Five strictly correlated electrons in a row of three model atoms

On a continuous line, the density ρ is a sum of normalized peaks, with weights 2 for exp(−1.5|x|), 0.5 for exp(−3|x − 6|) and 2.5 for exp(−2|x − 12|). Pairs at distance d repel with w = 1/d − 1/√(d² + 16). V is the least mean repulsion of any plan, a joint distribution of the five positions with density ρ.

Bounds on the repulsion are rounded outwards (lower ones down, upper ones up), but the terms of a sum to the nearest. Gaps come from the printed numbers.

Let N(x) be the mean number to the left of x. For falling, convex w, Seidl's plan is optimal (Colombo, De Pascale and Di Marino): draw t uniformly from (0, 1), and put the electrons where N(x) = t, t + 1, t + 2, t + 3 and t + 4. It keeps the count in every interval as steady as whole numbers allow. Here the electrons' territories meet at x = 0.00, 4.31, 11.54 and 12.11.

To bound its energy, cut t into K equal slices. Since w is convex, a pair's mean repulsion in a slice is at least w at its mean distance (Jensen), and at most the chord of w there, drawn across all distances that the positions' ranges allow (w at the least, if they are unbounded). For K = 5, with the chords from unrounded positions:
t | ranges of the positions | mean positions | repulsion ≥ | ≤
0 to 0.2 | −∞ to −1.07, 0.00 to 0.15, 4.31 to 5.93, 11.54 to 11.71, 12.11 to 12.22 | −1.740, 0.072, 5.600, 11.631, 12.165 | 0.324 + 0.017 + 0.003 + 0.003 + 0.034 + 0.005 + 0.004 + 0.028 + 0.022 + 1.625 ≥ 2.06 | 2.59
0.2 to 0.4 | −1.07 to −0.61, 0.15 to 0.34, 5.93 to 6.31, 11.71 to 11.84, 12.22 to 12.37 | −0.815, 0.240, 6.089, 11.776, 12.292 | 0.7061 + 0.0195 + 0.0037 + 0.0033 + 0.0298 + 0.0048 + 0.0042 + 0.0320 + 0.0257 + 1.6900 ≥ 2.51 | 2.76
0.4 to 0.6 | −0.61 to −0.34, 0.34 to 0.61, 6.31 to 10.74, 11.84 to 11.94, 12.37 to 12.57 | −0.467, 0.467, 8.438, 11.888, 12.462 | 0.827 + 0.010 + 0.004 + 0.003 + 0.013 + 0.005 + 0.004 + 0.101 + 0.072 + 1.495 ≥ 2.53 | 3.13
0.6 to 0.8 | −0.34 to −0.15, 0.61 to 1.07, 10.74 to 11.29, 11.94 to 12.02, 12.57 to 12.92 | −0.240, 0.815, 11.061, 11.979, 12.723 | 0.706 + 0.005 + 0.004 + 0.003 + 0.007 + 0.005 + 0.004 + 0.846 + 0.371 + 1.098 ≥ 3.04 | 3.44
0.8 to 1 | −0.15 to 0.00, 1.07 to 4.31, 11.29 to 11.54, 12.02 to 12.11, 12.92 to ∞ | −0.072, 1.732, 11.425, 12.065, 13.416 | 0.326 + 0.005 + 0.004 + 0.003 + 0.008 + 0.007 + 0.005 + 1.316 + 0.278 + 0.503 ≥ 2.45 | 3.52

Averaging over the slices, with the last upper bound standing for V in gap/V:
K | V ≥ | V ≤ | gap/V | time
1 | 1.82 | no bound | – | 0.02 s
2 | 2.35 | 6.08 | 143% | 0.02 s
5 | 2.518 | 3.088 | 22% | 0.05 s
20 | 2.604 | 2.651 | 1.8% | 0.2 s
100 | 2.6107 | 2.6138 | 0.12% | 0.7 s
500 | 2.611195 | 2.611431 | 0.0090% | 4 s

The dual certificate is the Kantorovich potential u, whose slope at x is the leftward force from the other electrons when one is at x. With u(−∞) = 0, uncertified and from unrounded positions:
x | ρ | N(x) | the others | u′ | u
−3 | 0.017 | 0.011 | 0.0, 5.0, 11.6, 12.1 | 0.09 | 0.15
−2 | 0.075 | 0.050 | 0.0, 5.5, 11.6, 12.1 | 0.23 | 0.30
−1 | 0.33 | 0.223 | 0.2, 6.0, 11.7, 12.2 | 0.73 | 0.72
1 | 0.33 | 1.777 | −0.2, 11.2, 12.0, 12.9 | −0.71 | 0.73
2 | 0.075 | 1.950 | 0.0, 11.5, 12.1, 13.6 | −0.21 | 0.33
3 | 0.017 | 1.989 | 0.0, 11.5, 12.1, 14.4 | −0.08 | 0.19
4 | 0.0056 | 1.998 | 0.0, 11.5, 12.1, 15.3 | −0.03 | 0.14
5 | 0.038 | 2.012 | −3.0, 0.0, 11.6, 12.1 | −0.01 | 0.12
6 | 0.75 | 2.250 | −0.9, 0.2, 11.7, 12.3 | 0.003 | 0.12
7 | 0.037 | 2.488 | −0.5, 0.4, 11.9, 12.4 | 0.02 | 0.13
8 | 0.0027 | 2.500 | −0.5, 0.5, 11.9, 12.5 | 0.06 | 0.18
9 | 0.0063 | 2.503 | −0.5, 0.5, 11.9, 12.5 | 0.15 | 0.28
10 | 0.046 | 2.523 | −0.4, 0.5, 11.9, 12.5 | 0.39 | 0.52
11 | 0.34 | 2.669 | −0.3, 0.7, 12.0, 12.7 | 1.39 | 1.28
12 | 2.5 | 3.750 | −0.2, 0.9, 11.2, 12.8 | −0.002 | 3.87
13 | 0.34 | 4.831 | −0.1, 1.2, 11.3, 12.0 | −1.40 | 1.27
14 | 0.046 | 4.977 | 0.0, 2.5, 11.5, 12.1 | −0.40 | 0.51

Moving the peaks, with their shapes fixed (K = 200):
centres | V ≥ | V ≤
0, 3, 6 | 2.96382 | 2.96473
0, 4.5, 9 | 2.69539 | 2.69631
0, 9, 18 | 2.5599 | 2.5612
0, 12, 24 | 2.5459 | 2.5472